Branching on symmetry in a 2-RDM bound: one C–S π bond and two lone pairs of thioformaldehyde

Thioformaldehyde (CH₂S, SMILES C=S). It lies in the yz plane. Bond lengths in Å: C–S 1.60. We keep 6 electrons in 6 localized RHF/cc-pVDZ orbitals, and freeze the other 18. Filled in the mean field: 1 = s(S), 2 = πx(C–S), 3 = py(S). Empty: 4 = πx*(C–S), 5 = outer dxy(S), 6 = outer hybrid(S). Outer orbitals lie beyond the valence shells.

H = Σ h_pq E_pq + ½ Σ (pq|rs)(E_pq E_rs − δ_qr E_ps), where E_pq = a_p†a_q + b_p†b_q, and a and b annihilate up and down electrons. Our bounds are for this finite model, defined by these rounded integrals, with h_pq = h_qp, (pq|rs) = (qp|rs) = (rs|pq) and all others zero. All energies are in millihartree.
h11 = −2808, h22 = −2227, h33 = −2377, h44 = −1896, h55 = −1707, h66 = −1450, h24 = 298, h36 = 362
(11|11) = 564, (11|22) = 367, (11|33) = 461, (11|44) = 346, (11|55) = 489, (11|66) = 434, (22|22) = 408, (22|33) = 364, (22|44) = 405, (22|55) = 401, (22|66) = 331, (33|33) = 467, (33|44) = 337, (33|55) = 471, (33|66) = 412, (44|44) = 452, (44|55) = 364, (44|66) = 316, (55|55) = 529, (55|66) = 412, (66|66) = 392
(12|12) = 44, (13|13) = 90, (14|14) = 46, (15|15) = 47, (16|16) = 46, (23|23) = 17, (24|24) = 118, (25|25) = 50, (26|26) = 6, (34|34) = 11, (35|35) = 80, (36|36) = 70, (45|45) = 34, (46|46) = 5, (56|56) = 20
(11|24) = −108, (11|36) = −122, (22|36) = −42, (33|24) = −69, (33|36) = −86, (44|24) = 56, (44|36) = −38, (55|24) = −95, (55|36) = −91, (66|24) = −55, (66|36) = −78
(12|14) = −44, (12|35) = 51, (12|56) = −18, (13|16) = −50, (13|25) = 54, (13|45) = −47, (14|35) = −50, (14|56) = 19, (15|23) = 25, (15|26) = −6, (15|34) = −22, (15|46) = 10, (16|25) = −25, (16|45) = 24, (23|26) = −1, (23|34) = −12, (23|46) = 4, (24|36) = 38, (25|45) = −39, (26|34) = 3, (26|46) = −4, (34|46) = −4, (35|56) = −24

We want a narrow window on the energy E of the lowest singlet. Does symmetry help more than further positivity conditions? The variational 2-RDM (two-electron reduced density matrix) lower bound, or bootstrap, is a semidefinite program. Its unknowns are the one- and two-body moments (expectation values), and it minimizes ⟨H⟩ under conditions that the true state meets. The moments that it finds, the minimizer, need not be those of any state. They can be taken real, and averaged over spin rotations and the changes of orbitals' signs that leave H unchanged. We start with the sum rules ⟨N⟩ = 6, ⟨E_pq N⟩ = 6⟨E_pq⟩ and ⟨S²⟩ = 0, and with ⟨O†O⟩ ≥ 0 for every O that removes two electrons (the P condition), adds two (Q) or moves one (G). Our plan from the start is to branch on a symmetry. In the first step we compare that with some cheap conditions, and then we set a target for the gap. At each later step we try further conditions, going on to larger ones, up to a limit, if none gains much. We shortlist them by their results, and from that list keep the cheapest that meets the target, or else the cheapest that gains at least two thirds as much as the best.

For orbital 1, say, α1 = a1†a1, β1 = b1†b1, α1′ = 1 − α1, n1 = E11, m1 = 2 − n1, S1 is its spin, and z1, s1 and d1 project on zero, single and double occupation. A configuration lists the number of electrons in each orbital. The upper bound comes from a trial state, here the lowest singlet eigenvector, at −8964.377. Its main configurations, with their weights rounded down, are 222000 94.2%, 202200 4.2%, 121110 0.38%, 212100 0.25%, 211101 0.20%, 220020 0.19%. Numbers are computed in floating point unless they are called proved. Proved bounds are rounded outwards. Unproved energies and gains can be off by 1 in their last digit, as we round them so that they add up. Working uses the printed numbers, an expectation value given without working uses the unrounded moments, and a 0 may be a small number rounded.

Step 1. P, Q and G give −8972.060, which leaves a gap of 7.683. We show a few of the moments, rounded, in units of 10⁻⁴. We mostly pick ones that differ a lot from the trial state's, or that a test below depends on.
moment | meaning | trial state | minimizer
d5 | outer dxy(S) doubly occupied | 28 | 53
m1m2 | holes in s(S) times holes in πx(C–S) | 9 | 121
m1n6 | holes in s(S) times electrons in outer hybrid(S) | 18 | 147
n5n6 | electrons in outer dxy(S) times electrons in outer hybrid(S) | 5 | 130
S1·S5 | spin correlation of s(S) and outer dxy(S) | 11 | 27
E41E53 | electrons from s(S) to πx*(C–S) and from py(S) to outer dxy(S) | 1034 | 1279
E61E52 | electrons from s(S) to outer hybrid(S) and from πx(C–S) to outer dxy(S) | 402 | 956
Against the trial state, the minimizer changes the terms of H that move no electrons by +8.79. Among the others, it saves most on moving two electrons from s(S) and py(S) to πx*(C–S) and outer dxy(S) (−3.16), then two electrons from s(S) and πx(C–S) to outer dxy(S) and outer hybrid(S) (−2.92), then two electrons from πx(C–S) and py(S) to πx*(C–S) and outer hybrid(S) (−2.26).
With K = n4 + n5 + n6 electrons excited, ⟨K(K − 1)⟩/⟨K⟩ would be 1 for double excitations alone. It is 1.00 in the trial state and 1.46 in the minimizer, whose excitations come in larger bunches.

To find the numbered tests, we scan thousands of simple inequalities at the minimizer, and pick a few that it breaks, favouring short ones with a large estimated gain. For contrast, we sometimes add one that it meets.

(1) W = S3·S5 − 3 S1·S5 vanishes unless outer dxy(S) has an unpaired electron. If only orbital 3 has one too, W ≥ −¾, and if only 1 has, W ≥ −¾. If both have, W is −½ in the quartet and ½ ± ½√13 in the doublets. So, rounding down, W ≥ −(11/8) s5.
⟨(11/8) s5 + S3·S5 − 3 S1·S5⟩ = (11/8)(25) + (−22) − 3(27) ≈ −69, which is impossible. The trial state gives 9.3.

Erdahl's T1 condition is ⟨O†O + OO†⟩ ≥ 0 for any sum O of products of three annihilators. The three-body terms cancel. T2 is like T1, but for products of a creator followed by two annihilators. T2′ extends T2 by letting each of its two squares add its own single annihilators, on any of the same orbitals, to O. Braces limit O to some orbitals. Three sets in braces give the orbitals for each of O's three factors. Doublet or quartet limits O to that spin.
A condition's cost is its number of Lagrange multipliers: one for an equation or inequality, and r(r + 1)/2 for each spin block with r rows, which makes 2034 for P, Q and G. Its least eigenvalue is that of its matrix at the current minimizer, in the moments' units, with a row for each distinct product of operators. Its gain is the rise in the bound when we add it and solve again.
To search for good orbitals for a type of condition, we estimate the gains of many choices, solve with up to three of the most promising, and list the best. Other candidates may just take the orbitals of a numbered test. In all we solve with 10 conditions, and list 6.
condition | cost | least eigenvalue | gain
(1) alone | 1 | – | 0.730
T2 on {5,6}†{1}{5,6} | 46 | −27 | 1.114
T2′ on {1,5} | 81 | −40 | 0.885
(1) for every choice of orbitals | 120 | – | 0.871
quartet T2 on {1,3,4,5} | 300 | −30 | 1.373
T1 on {1,5}{2,6}{2,3,4} | 308 | −43 | 2.369

Now consider symmetry. Every term of H changes the number of electrons in {1,5}, {1,2,4} or {1,3,6} by an even amount, so an eigenstate can be taken to have a definite parity there, which is that of the number of singly occupied orbitals.
{1,5} is even in the trial state, which requires −s1 + s5 = 0. The minimizer has ⟨−s1 + s5⟩ = −57 + 25 = −32, which shows that it mixes in the other parity.
{1,2,4} is even in the trial state, which requires four inequalities. The minimizer does worst on s1 + s2 − s4 ≥ 0, with ⟨s1 + s2 − s4⟩ = 57 + 53 − 108 = 2, which passes this test.
{1,3,6} is even in the trial state, which requires four inequalities. The minimizer does worst on s1 − s3 + s6 ≥ 0, with ⟨s1 − s3 + s6⟩ = 57 − 72 + 17 = 2, which passes this test.

We can ask that a few orbitals have a positive reduced density matrix, with only the electron numbers and spins that the other orbitals can complete. Its higher moments are new unknowns, shared with any other condition on those orbitals.
We can add the density matrix of such a set with both parities, or branch: solve once with only its even states and once with only its odd ones, and take the lower of the two bounds.
orbitals | both parities | even | odd | gain
{1,5} | −8971.148 | −8971.146 | −8506.066 | 0.914
{1,2,4} | −8971.499 | −8971.488 | −8831.558 | 0.572
{1,3,6} | −8971.079 | −8971.018 | −8832.186 | 1.042
As planned, we branch. Going by the table, we pick {1,3,6}, which gains less than the best of the conditions above, even though we put a low cap on their cost. The density matrix with both parities already gives 0.981 of that gain. Adding all of T1 instead would gain 5.773 at a cost of 2695. The odd branch is already above the trial state, so only the even one needs more work, and its gap is 6.641. We set a target of 0.7. From now on, a density matrix keeps only the states that can occur in that branch.

Step 2.
moment | meaning | trial state | minimizer
d5 | outer dxy(S) doubly occupied | 28 | 54
m1m2 | holes in s(S) times holes in πx(C–S) | 9 | 108
n5n6 | electrons in outer dxy(S) times electrons in outer hybrid(S) | 5 | 106
S1·S5 | spin correlation of s(S) and outer dxy(S) | 11 | 25
E61E52 | electrons from s(S) to outer hybrid(S) and from πx(C–S) to outer dxy(S) | 402 | 880
⟨K(K − 1)⟩/⟨K⟩ is 1.38, against 1.00 in the trial state.

The negative eigenvalues of the whole T1 matrix, over spin orbitals, add up to −1240 in those units, with most weight on products of the orbitals 235 (10%), 135 (10%), 246 (9%) and 146 (8%). Those of T2 add up to −5423, led by 4†35 (5%), 2†14 (3%), 6†35 (3%) and 3†14 (3%).

(2) X = β1′ + β5 − α5 takes integer values, so X(X − 1) ≥ 0.
⟨½X(X − 1)⟩ = ⟨α5 − β1′α5 + β1′β5 − α5β5⟩ = 65 − 44 + 28 − 54 = −5, which is impossible. The trial state gives 15.4.

(3) The spin of s(S) can couple to outer dxy(S) only while that holds one electron, and S1·S5 is −¾ in a singlet and ¼ in a triplet. So S1·S5 ≤ ¼ s5.
⟨¼ s5 − S1·S5⟩ = ¼(22) − 25 = −19.5, which is impossible. The trial state gives 0.3.

A triangle inequality says that the probabilities of an occupation pattern on three spin orbitals and of its opposite have a nonnegative sum. A density matrix has a row for each allowed state. Higher moments are chosen to make the least eigenvalue as large as possible, even where kept conditions share them.
We solve with 12 conditions, and list 8.
condition | cost | least eigenvalue | gain
T1 on {1}{3}{5} | 4 | −24 | 0.969
density matrix of {1,5} | 15 | −9.7 | 0.770
(3) for every choice of orbitals | 30 | – | 0.781
(2) for every choice of orbitals | 30 | – | 0.122
T2 on {4,5}†{5}{1,3} | 46 | −24 | 1.130
T2′ on {1,5} | 81 | −37 | 0.727
T1 on {1,5}{2,6}{2,3,4} | 308 | −37 | 1.594
all triangle inequalities | 440 | −11 | 0.326
We keep T2 on {4,5}†{5}{1,3}, and the gap falls to 5.511.

Step 3.
moment | meaning | trial state | minimizer
m1m2 | holes in s(S) times holes in πx(C–S) | 9 | 94
n5n6 | electrons in outer dxy(S) times electrons in outer hybrid(S) | 5 | 84
E65² | a pair from outer dxy(S) to outer hybrid(S) | 43 | 59
E51E43 | electrons from s(S) to outer dxy(S) and from py(S) to πx*(C–S) | 18 | 194
E61E52 | electrons from s(S) to outer hybrid(S) and from πx(C–S) to outer dxy(S) | 402 | 911
⟨K(K − 1)⟩/⟨K⟩ is 1.34, against 1.00 in the trial state.

The negative eigenvalues of T1 add up to −885, led by 246 (10%), 236 (8%), 135 (7%) and 245 (7%). Those of T2 add up to −4121, led by 4†35 (4%), 2†14 (4%), 1†24 (3%) and 2†15 (3%).

(4) An orbital that is empty or doubly occupied acts as a spin ½ (Anderson's pseudospin), which adding a pair flips. W = ¼[(n5 − 1)(n6 − 1) + (E56² + E65²)] is a product of the pseudospins of outer dxy(S) and outer hybrid(S). It is ¼ or −¾ if neither is singly occupied, and otherwise 0. So W ≤ ¼(1 − s5).
⟨¼(1 − s5) − W⟩ = ⟨¼ n6 + ½ d5 − ¼ n5n6 − ½ E65²⟩ = ¼(94) + ½(42) − ¼(84) − ½(59) = −6, which is impossible. The trial state gives 6.8. Mixing in 6/12.8 ≈ 47% of the trial state would repair it, so alone it can close at most that much of the gap.

We solve with 27 conditions, and list 11.
condition | cost | least eigenvalue | gain
(4) alone | 1 | – | 0.043
density matrix of {1,5} | 15 | −1.9 | 0.192
(4) for every choice of orbitals | 30 | – | 0.043
T2 on {2,6}†{1,5}{2,6} | 172 | −13 | 0.129
T2′ on {2,4,5}†{4}{2,5} | 192 | −7.0 | 0.232
T1 on {2,3,4,6} | 220 | −18 | 0.387
doublet T2 on {3,5}†{1,5}{3,4,5} | 253 | −6.5 | 0.291
T1 on {1,5}{2,6}{2,3,4} | 308 | −25 | 1.017
quartet T2 on {2,4}†{1,3,4,5,6}{2,3,4,5,6} | 465 | −22 | 1.650
T1 on {1,2,4}{1,2,4}{2,3,5,6} | 616 | −27 | 2.381
T2′ on {3,4}†{1,5}{2,3,4} | 673 | −26 | 0.385
We keep quartet T2 on {2,4}†{1,3,4,5,6}{2,3,4,5,6}, and the gap falls to 3.861.

Step 4.
moment | meaning | trial state | minimizer
m1m3 | holes in s(S) times holes in py(S) | 42 | 112
m1n6 | holes in s(S) times electrons in outer hybrid(S) | 18 | 86
m3n5 | holes in py(S) times electrons in outer dxy(S) | 123 | 181
n4n5 | electrons in πx*(C–S) times electrons in outer dxy(S) | 49 | 119
E61E52 | electrons from s(S) to outer hybrid(S) and from πx(C–S) to outer dxy(S) | 402 | 833
Against the trial state, the minimizer changes the terms of H that move no electrons by +4.64. Among the others, it saves most on moving two electrons from s(S) and πx(C–S) to outer dxy(S) and outer hybrid(S) (−1.99), then a pair from πx(C–S) to outer dxy(S) (−1.42), then two electrons from s(S) and py(S) to πx*(C–S) and outer dxy(S) (−1.28).
⟨K(K − 1)⟩/⟨K⟩ is 1.30, against 1.00 in the trial state.

The negative eigenvalues of T1 add up to −598, led by 245 (8%), 136 (7%), 246 (6%) and 235 (6%). Those of T2 add up to −2683, led by 4†35 (5%), 1†24 (3%), 3†24 (3%) and 2†16 (3%).

(5) Let T = S2 + S4 + S5, the spin of πx(C–S), πx*(C–S) and outer dxy(S), and X = s4 − s2 − s5. If just 4 is singly occupied, X = 1 and a spin is left over, so T² ≥ ¾. Otherwise X ≤ 0. So T² ≥ ¾X.
⟨T² − ¾X⟩ = ⟨(3/2) s2 + (3/2) s5 + 2 S2·S4 + 2 S2·S5 + 2 S4·S5⟩ = (3/2)(59) + (3/2)(33) + 2(−38) + 2(−9) + 2(−15) = 14, so it holds. The trial state gives 32.

(6) This tests the amplitude for moving a pair from πx*(C–S) to outer dxy(S) with the T2 operators u = a4†a3a5, v = b4†b3a5, w = b5†a3b4 and x = b5†b3a4, writing (u,v) for ⟨u†v + vu†⟩.
(u,u) = ⟨α3α4′α5 + α3′α4α5′⟩ = ⟨α5 + α3′α4 − α3′α5 − α4α5⟩ = 57 + 29 − 50 − 25 = 11
(v,v) = ⟨β3β4′α5 + β3′β4α5′⟩ = ⟨α5 + β3′β4 − β3′α5 − β4α5⟩ = 57 + 29 − 40 − 35 = 11
(w,w) = ⟨α3β4β5′ + α3′β4′β5⟩ = ⟨β4 − α3′β4 + α3′β5 − β4β5⟩ = 500 − 41 + 40 − 25 = 474
(x,x) = ⟨β3α4β5′ + β3′α4′β5⟩ = ⟨α4 − β3′α4 + β3′β5 − α4β5⟩ = 500 − 41 + 50 − 35 = 474
(u,v) = ⟨a3†b4†b3a4⟩ = −12
(u,w) = ⟨a5†b5†b4a4⟩ = 77
(u,x) = 0
(v,w) = 0
(v,x) = ⟨−a5†b5†b4a4⟩ = −77
(w,x) = ⟨−a3†b4†b3a4⟩ = 12
For O = 6u + 6v − w + x, (O,O) = 36(11) + 36(11) + 474 + 474 + 72(−12) − 12(77) + 12(0) − 12(0) + 12(−77) − 2(12) = −996, which is impossible. The trial state gives 843.

We solve with 15 conditions, and list 10.
condition | cost | least eigenvalue | gain
T2 on {4,5}†{3}{4,5} | 46 | −12 | 0.147
density matrix of {2,4,5} | 56 | −2.8 | 0.352
T2 on {4,5}†{1,3}{4,5} | 172 | −14 | 0.214
density matrices of {2,3,4}, {2,4,5} and {3,4,5} | 264 | −2.8 | 0.629
T2 on {3,4,5} | 423 | −13 | 0.150
all triangle inequalities | 440 | 1.7 | 0.000
doublet T2 on {3,4,5}†{4,5}{1,3,4} | 561 | −17 | 0.488
T1 on {1,2,4}{1,2,4}{2,3,5,6} | 616 | −20 | 0.901
T2′ on {2,4,5}†{1,3}{4,5} | 673 | −17 | 0.312
density matrix of {1,3,4,5} | 708 | −1.0 | 2.078
We keep the density matrix of {1,3,4,5}, and the gap falls to 1.783.

Step 5. The unit is now 10⁻⁵.
moment | meaning | trial state | minimizer
d5 | outer dxy(S) doubly occupied | 280 | 375
d6 | outer hybrid(S) doubly occupied | 184 | 262
m1m2 | holes in s(S) times holes in πx(C–S) | 89 | 415
n5n6 | electrons in outer dxy(S) times electrons in outer hybrid(S) | 52 | 348
E61E52 | electrons from s(S) to outer hybrid(S) and from πx(C–S) to outer dxy(S) | 4024 | 6229

The negative eigenvalues of T1 add up to −2904, led by 136 (8%), 236 (8%), 246 (7%) and 145 (7%). Those of T2 add up to −11257, led by 3†24 (4%), 2†15 (4%), 1†23 (3%) and 6†26 (3%).

(7) This tests the amplitude for moving an electron from py(S) to outer hybrid(S) with the T2 operators u = b6†a3a6, v = b1†a1a3, w = b5†a3a5 and x = b5†a5a6.
(u,u) = ⟨α3α6β6′ + α3′α6′β6⟩ = ⟨α6 − α3′α6 + α3′β6 − α6β6⟩ = 355 − 312 + 234 − 262 = 15
(v,v) = ⟨α1β1′α3 + α1′β1α3′⟩ = ⟨β1′ − α1′β1′ + α1′α3′ − β1′α3′⟩ = 448 − 236 + 126 − 262 = 76
(w,w) = ⟨α3α5β5′ + α3′α5′β5⟩ = ⟨α5 − α3′α5 + α3′β5 − α5β5⟩ = 586 − 466 + 338 − 375 = 83
(x,x) = ⟨α5β5′α6 + α5′β5α6′⟩ = ⟨β5 − α5β5 + α5α6 − β5α6⟩ = 586 − 375 + 98 − 76 = 233
(u,v) = ⟨a1†b6†b1a6⟩ = 14
(u,w) = ⟨−a5†b6†b5a6⟩ = 21
(u,x) = ⟨−a5†b6†b5a3⟩ = −35
(v,w) = ⟨a1†b5†b1a5⟩ = −71
(v,x) = 0
(w,x) = ⟨−a6†a3α5 + a6†a3β5⟩ = −(−17) + 18 = 35
For O = 4u − 3v − 3w + x, (O,O) = 16(15) + 9(76) + 9(83) + 233 − 24(14) − 24(21) + 8(−35) + 18(−71) − 6(0) − 6(35) = −704, which is impossible. The trial state gives 676.

We solve with 26 conditions, and list 12. From a long list like this one we also drop some at random, but never the best of all.
condition | cost | least eigenvalue | gain
density matrix of {2,4,5} | 56 | −16 | 0.183
density matrices of {1,5,6}, {2,3,4} and {2,4,5} | 264 | −16 | 0.253
doublet T2 on {1,2,4}†{1,2}{3,5,6} | 666 | −115 | 0.139
T2′ on {1,2}†{1,2}{3,5,6} | 673 | −66 | 0.069
T2 on {1,5,6}†{3,5}{1,5,6} | 681 | −21 | 0.043
T2 on {2,5,6}†{5,6}{1,2,6} | 681 | −60 | 0.063
density matrix of {1,2,5,6} | 708 | −4.4 | 0.382
T2′ on {1,2,4}†{1,2}{3,5,6} | 1347 | −134 | 0.153
density matrices of {1,2,3,5} and {1,2,5,6} | 1416 | −4.5 | 0.583
T1 on {2,4,5}{1,3,4,5,6}{2,3,4,5,6} | 1960 | −164 | 0.559
all of T1 | 2695 | −181 | 0.865
quartet T2 on {1,2,3,4,5}†{1,3,4,5,6}{2,3,4,5,6} | 2850 | −153 | 0.553
We keep the density matrices of {1,2,3,5} and {1,2,5,6}, and the gap falls to 1.200.

Step 6.
moment | meaning | trial state | minimizer
n5 | electrons in outer dxy(S) | 1018 | 1161
z2 | πx(C–S) empty | 4302 | 4406
n4n6 | electrons in πx*(C–S) times electrons in outer hybrid(S) | 250 | 457
E42n4 | an electron from πx(C–S) to πx*(C–S), times electrons in πx*(C–S) | −1595 | −1749
E61E52 | electrons from s(S) to outer hybrid(S) and from πx(C–S) to outer dxy(S) | 4024 | 5116

The negative eigenvalues of T2 add up to −5371, led by 3†24 (8%), 5†24 (4%), 2†24 (3%) and 6†26 (3%).

(8) This tests the amplitude for moving an electron from πx(C–S) to πx*(C–S) with the T2 operators u = b2†a2a4, v = b4†a2a4, w = b3†a2a3 and x = b6†a4a6.
(u,u) = ⟨α2β2′α4 + α2′β2α4′⟩ = ⟨α2′ − α2′β2′ − α2′α4 + β2′α4⟩ = 47
(v,v) = ⟨α2α4β4′ + α2′α4′β4⟩ = ⟨α4 − α2′α4 + α2′β4 − α4β4⟩ = 198
(w,w) = ⟨α2α3β3′ + α2′α3′β3⟩ = ⟨β3′ + α2′α3′ − α2′β3′ − α3′β3′⟩ = 270
(x,x) = ⟨α4α6β6′ + α4′α6′β6⟩ = ⟨β6 + α4α6 − α4β6 − α6β6⟩ = 104
(u,v) = ⟨b4†b2α2′ − b4†b2α4⟩ = 93
(u,w) = ⟨−a4†b3†b2a3⟩ = −14
(u,x) = ⟨a2†b6†b2a6⟩ = −29
(v,w) = ⟨−a3†b4†b3a4⟩ = 85
(v,x) = ⟨a6†b4†b6a2⟩ = −12
(w,x) = 0
For O = 6u − 3v + w + x, (O,O) = 36(47) + 9(198) + 270 + 104 − 36(93) + 12(−14) + 12(−29) − 6(85) − 6(−12) + 2(0) = −454, which is impossible. The trial state gives 1159.

We solve with 6 conditions, and list 4.
condition | cost | least eigenvalue | gain
(8) with any coefficients | 10 | −10 | 0.012
doublet T2 on {2,3,4}†{2,4}{3,4,6} | 561 | −78 | 0.054
density matrix of {2,3,4,6} | 708 | −4.0 | 0.585
T2 on {2,3,4,6}†{2,3,4}{2,4,6} | 1896 | −94 | 0.107
We keep the density matrix of {2,3,4,6}, and the gap falls to 0.615.

That meets the target. Without branching, the same additions and the density matrix of {1,3,6} with both parities would leave 0.803. For comparison, the even branch would leave 1.691 with all of T1 at a cost of 2695, or 0.060 with all of T2′ at a cost of 30201.

For the conditions that we kept, the Lagrange multipliers write H as a constant plus terms with nonnegative expectation values (a sum-of-squares certificate, too long to print). Rounding them and the trial state, checking in exact arithmetic and rounding the result outwards proves that the odd branch is at least −8832.186, and that −8964.992 ≤ E ≤ −8964.376.
Evaluating the certificate in the trial state shows where the remaining gap is, rounded so as to add up: 0.050 in P, 0.040 in Q, 0.210 in G, 0.016 in the density matrix of {1,3,6}, 0.035 in quartet T2 on {2,4}†{1,3,4,5,6}{2,3,4,5,6}, 0.111 in the density matrix of {1,3,4,5}, 0.081 in the density matrices of {1,2,3,5} and {1,2,5,6} and 0.072 in the density matrix of {2,3,4,6}. The other condition has under 0.001.